Two-dimensional H at the tip of a wedge: finding a lower bound with a short, complete proof

An electron moves in the xz plane at distance r from a nucleus of charge 1 fixed at the origin. A hard wall confines it to z ≥ −0.5r. E is the ground-state energy. In atomic units
  H = −∇²/2 + V, with V = −1/r.
A large variational calculation gives E ≈ −0.320000 (computed), and the continuum starts at 0. The task is to prove a lower bound without a basis set.

The configurations are |z| ≤ r with z ≥ −0.5r. The lowest state is unique and has no nodes, so it is a function of r and z. With Δ = ∇²,
  |∇r|² = 1, |∇z|² = 1, ∇r·∇z = z/r, Δr = 1/r, Δz = 0.

The local energy of φ = exp(−S) is
  W = Hφ/φ = V + ΔS/2 − |∇S|²/2.
For any state ψ of this form, integration by parts gives ⟨ψ|H − W|ψ⟩ = ∫|∇ψ − ψ∇φ/φ|²/2 ≥ 0, so E ≥ inf W (Barta's inequality). Here S must be finite inside the region. It may have cusps, but no kink across a line, which would add a delta function to W. To be checked by hand, the proof must be short, so allow at most 20 terms in the numerator of W minus a constant, as one fraction in r and z. Limits are for ε → 0⁺. Proved bounds are rounded outwards.

A beam search adds simple terms to S one at a time, within that limit, with constants sized from the variational calculation. At each step it keeps up to three forms of S, judged by their gap to the computed E and the length of the numerator, and in all it tries about 25. The steps below retrace the start of the winning form, and show in hindsight that all but the last fall short of the final bound. Each new term is compared with others that are picked afterwards, from those that do clearly worse, or from the best few of those that are too long for the search.

Start with S = αr + β ln(r) + γ ln(0.5r + z), for which
  W = (α − 2)/(2r) + γ/(4r(0.5r + z)) − (4γ² + 5γ)/(8(0.5r + z)²) − γz/(2r(0.5r + z)²) − (β/r + α + 0.5γ/(0.5r + z))²/2 − γz(β/r + α + 0.5γ/(0.5r + z))/(r(0.5r + z)).
A search over simple configurations finds a few that bound inf W from above.
  At r = ε, z = ε (at the origin, along +z), ε²W tends to C₁ = −β²/2 − βγ − γ²/2 − γ/3, which must not be negative.
  At r = 1, z = 0.5 (at 60° to +z), W is W₁ = −α²/2 − αβ − αγ − β²/2 − βγ − 7γ²/8 + α/2 − 5γ/8 − 1.
  At r = 6, z = 1 (at 80° to +z), W is W₂ = −α²/2 − αβ/6 − αγ/6 − β²/72 − βγ/36 − 17γ²/384 + α/12 − 13γ/384 − 1/6.
So inf W ≤ 3W₁/5 + 2W₂/5 + C₁/10 = −α²/2 − 2αβ/3 − 2αγ/3 − 16β²/45 − 32βγ/45 − 569γ²/960 + α/3 − 27γ/64 − 2/3, which is concave. Whatever the coefficients, that is at most −0.3308.

Some candidates for a term δf, with all the coefficients optimized (computed):
  f | terms in the numerator | best δ | inf W
  1/(1 + r − z) | 38 | 0.0059 | −0.3345
  ln(2r − z) | 15 | −0.030 | −0.3291
  z/r | 11 | 0.049 | −0.3254
  r² | 15 | no gain (meaning under about 1% of what is left to gain)
Another candidate within the limit, ln(2r + z), does better at this step. But the winning form has f = z/r, for which Δf = −z/r³, so that S = αr + β ln(r) + γ ln(0.5r + z) + δz/r.
The winning form has two more terms, z²/r² and z³/r³, which raise inf W to about −0.32071 (computed). But no short proof is found beyond this step, so stop here.
This step's optimum has α ≈ 0.807, β ≈ 0.154, γ ≈ −0.893 and δ ≈ 0.0487. To leave room to round the coefficients, aim for E ≥ −0.326. No short proof of that is found, nor of E ≥ −0.327, so settle for E ≥ −0.33.

Round the coefficients to fractions one at a time, optimizing the rest again. Repeat with larger denominators, and keep the shortest proof found. With S = 81r/100 + 4 ln(r)/25 − 179 ln(0.5r + z)/200 + z/(20r),
  ∂S/∂r = 4/(25r) − z/(20r²) + 81/100 − 179/(400(0.5r + z)) = (−147r² + 54rz − 20z² + 162r³ + 324r²z)/(200r²(r + 2z))
  ∂S/∂z = 1/(20r) − 179/(200(0.5r + z)) = −(87r − 5z)/(50r(r + 2z))
  ΔS = −z/(20r³) + 81/(100r) − 179/(400r(0.5r + z)) + 179/(160(0.5r + z)²) + 179z/(200r(0.5r + z)²)
Multiply W + 0.33 by D = 80000r⁴(r + 2z)², which is positive, one part at a time:
  D(V + 0.33) = −80000r⁵ − 320000r⁴z − 320000r³z² + 26400r⁶ + 105600r⁵z + 105600r⁴z²
  DΔS/2 = 143200r⁴ + 69600r³z − 8000r²z² − 8000rz³ + 32400r⁵ + 129600r⁴z + 129600r³z²
  D|∇S|²/2 = (−147r² + 54rz − 20z² + 162r³ + 324r²z)² − 8z(87r − 5z)(−147r² + 54rz − 20z² + 162r³ + 324r²z) + 16r²(87r − 5z)²
    = 142713r⁴ + 72516r³z − 34268r²z² + 13920rz³ − 400z⁴ − 47628r⁵ − 190512r⁴z − 190512r³z² + 26244r⁶ + 104976r⁵z + 104976r⁴z²
  N = D(W + 0.33) = 487r⁴ − 2916r³z + 26268r²z² − 21920rz³ + 400z⁴ + 28r⁵ + 112r⁴z + 112r³z² + 156r⁶ + 624r⁵z + 624r⁴z²
Take out squares, and factors that can't be negative in any configuration:
  N = 2(243r² + 10z²)(3z − r)² + 21800rz²(r − z) + 4r³(7 + 39r)(r + 2z)² + r⁴ + 74r²z² + 220z⁴
In the final forms, every term is a product of squares and of factors that are nonnegative in the allowed ranges, so W ≥ −0.33 everywhere, and E ≥ −0.33.